Stability against breakup of charges (+3, −1, +2, −2, −2) of masses (∞, 10, 5, 1, 1) in a plane

Five point charges move in a continuous plane, with H = Σ pᵢ²/2mᵢ + Σᵢ<ⱼ qᵢqⱼ/rᵢⱼ and ħ = 1. Particles 1 to 5 have charges +3, −1, +2, −2, −2 and masses ∞, 10, 5, 1, 1. E is the bottom of the spectrum, with identical particles symmetric in space. Labels such as 12 name groups of particles. Is there a bound state, and by how much?

All bounds are rounded outwards (lower ones down, upper ones up), with T and the required −V rounded up. Percentages come from the printed numbers and, except the first trial function's, are rounded down.

By the HVZ theorem the continuum starts at the lowest breakup into two fragments. A trial energy proves binding only against lower bounds on those. A fragment with no attraction counts as 0, and a pair with attraction −g/r and ν = 1/mᵢ + 1/mⱼ has −2g²/ν. Triples are bounded below by a verified local energy (Barta) or by their pairs, and quadruples by a splitting into triples. Upper bounds come from Gaussians or from their own breakups. Rounded outwards:
12: g = 3, ν = 0.1, energy −180
14, 15: g = 6, ν = 1, energy −72
23: g = 2, ν = 0.3, energy [−26.667, −26.666]
34, 35: g = 4, ν = 1.2, energy [−26.667, −26.666]
123: [−180.255, −180.000], not shown to be below its pair 12
124, 125: [−214.480, −213.957], at least 18% below its pair 12
134, 135: [−72.107, −72.000], not shown to be below its pair 14
145: [−97.611, −97.146], at least 34% below its pair 14
234, 235: [−36.497, −36.229], at least 35% below its pair 23
345: [−29.919, −29.717], at least 11% below its pair 34
1234, 1235: [−225.923, −217.712]
1245: [−221.356, −218.185]
1345: [−135.736, −117.628]
2345: [−40.418, −36.229]

The breakups, up to symmetry, are:
fragments | their charges | energy
124 + 35 | 0, 0 | [−241.147, −240.623]
1245 + 3 | −2, +2 | [−221.356, −218.185]
1234 + 5 | +2, −2 | [−225.923, −217.712]
345 + 12 | −2, +2 | [−209.919, −209.717]
123 + 45 | +4, −4 | [−180.255, −180.000]
145 + 23 | −1, +1 | [−124.278, −123.812]
1345 + 2 | +1, −1 | [−135.736, −117.628]
234 + 15 | −1, +1 | [−108.497, −108.229]
134 + 25 | +3, −3 | [−72.107, −72.000]
2345 + 1 | −3, +3 | [−40.418, −36.229]
245 + 13 | −5, +5 | 0
The lowest is 124 + 35.

A first trial function is exp(−Σ aᵢⱼrᵢⱼ²), with a₁₂ = 1400, a₁₄ = a₁₅ = 12, a₂₃ = 3.2, a₃₄ = a₃₅ = 6.4 and the rest zero. Its kinetic energy is Σaν ≈ (1400 × 0.1 + 2 × 12 × 1 + 3.2 × 0.3 + 2 × 6.4 × 1.2) ≈ 180.3. Each ⟨1/r⟩ is √(2π/Ω), where Ω is the pair's resistance in a network of conductances aᵢⱼ: Ω₁₂ = 7.131×10⁻⁴, Ω₁₃ = 0.08665, Ω₁₄ = Ω₁₅ = 0.06483, Ω₂₃ = 0.08697, Ω₂₄ = Ω₂₅ = 0.06541, Ω₃₄ = Ω₃₅ = 0.09120, Ω₄₅ = 0.1087. The potential energy is −3 × 93.87 + 6 × 8.515 − 12 × 9.845 − 2 × 8.500 + 4 × 9.801 − 8 × 8.300 + 4 × 7.603 ≈ −362.4. The total, about −182.1, is 24% short of −241.147.

Sums of such Gaussians, symmetrized and with every aᵢⱼ locally optimized as a random search adds terms, under a growing cap on their widths, give in ball arithmetic the upper bounds U. Margins are relative, and rounded down.
Gaussians | U | margin below −241.147 | below −240.623 (no proof) | seconds
1 | −189.9 | −21.3% | −21.1% | 0.02
4 | −232.4 | −3.63% | −3.42% | 0.1
12 | −246.4 | 2.17% | 2.40% | 0.7
35 | −250.521 | 3.88% | 4.11% | 1.9
100 | −251.373 | 4.24% | 4.46% | 5.8
300 | −251.514 | 4.29% | 4.52% | 33

U first passes −241.147 with 12 Gaussians. The system is bound, by at least 10.3. A separate splitting of H into triples gives E ≥ −372.87, so the binding energy is at most 133.

In the last trial state (⟨1/r⟩ is rounded so as to raise the energy, and ⟨r⟩ is uncertified):
pairs | qᵢqⱼ | ⟨1/r⟩ | ⟨r⟩ | ⟨r⟩ of the pair alone
12 | −3 | 118.30 | 0.0171 | 0.0167
13 | +6 | 7.9991 | 0.162 | –
14, 15 | −6 | 14.131 | 0.144 | 0.0833
23 | −2 | 8.2642 | 0.162 | 0.0750
24, 25 | +2 | 13.211 | 0.145 | –
34, 35 | −4 | 11.627 | 0.163 | 0.150
45 | +4 | 7.5451 | 0.210 | –
Its potential energy is thus V ≤ −502.99, and its kinetic energy is found to be T ≤ 1752.1/m₂ + 40.688/m₃ + 34.088/m₄ + 34.088/m₅. For other masses the same state, best dilated, gives E ≤ −V²/(4T). That proves binding if it's below each breakup whose fragments don't have opposite charges, since a 1/r tail binds any that do. For a fragment of three or more, lighter particles keep the lower bound, and ones f times as heavy at worst multiply it by f. For example:
change | T | E ≤ | those breakups ≥ | verdict
m₂ × 0.8 | 295.33 | −214.16 | −241.15 (124 + 35) | undecided
m₂ × 1.25 | 216.49 | −292.16 | −294.77 (124 + 35) | undecided
m₃ × 0.8 | 253.56 | −249.44 | −240.08 (124 + 35) | bound
m₃ × 1.25 | 249.90 | −253.10 | −242.07 (124 + 35) | bound
m₄ × 0.8 | 260.05 | −243.22 | −241.15 (124 + 35) | bound
m₄ × 1.25 | 244.71 | −258.46 | −294.77 (124 + 35) | undecided
m₄ and m₅ × 0.8 | 268.57 | −235.50 | −236.55 (124 + 35) | undecided
m₄ and m₅ × 1.25 | 237.89 | −265.87 | −300.10 (124 + 35) | undecided
At the original masses it's enough that −V ≥ 492.57 > √(4 × 251.53 × 241.147). The repulsions add up to at most 131.1 and can only raise thresholds, so they could all be 7.9% stronger.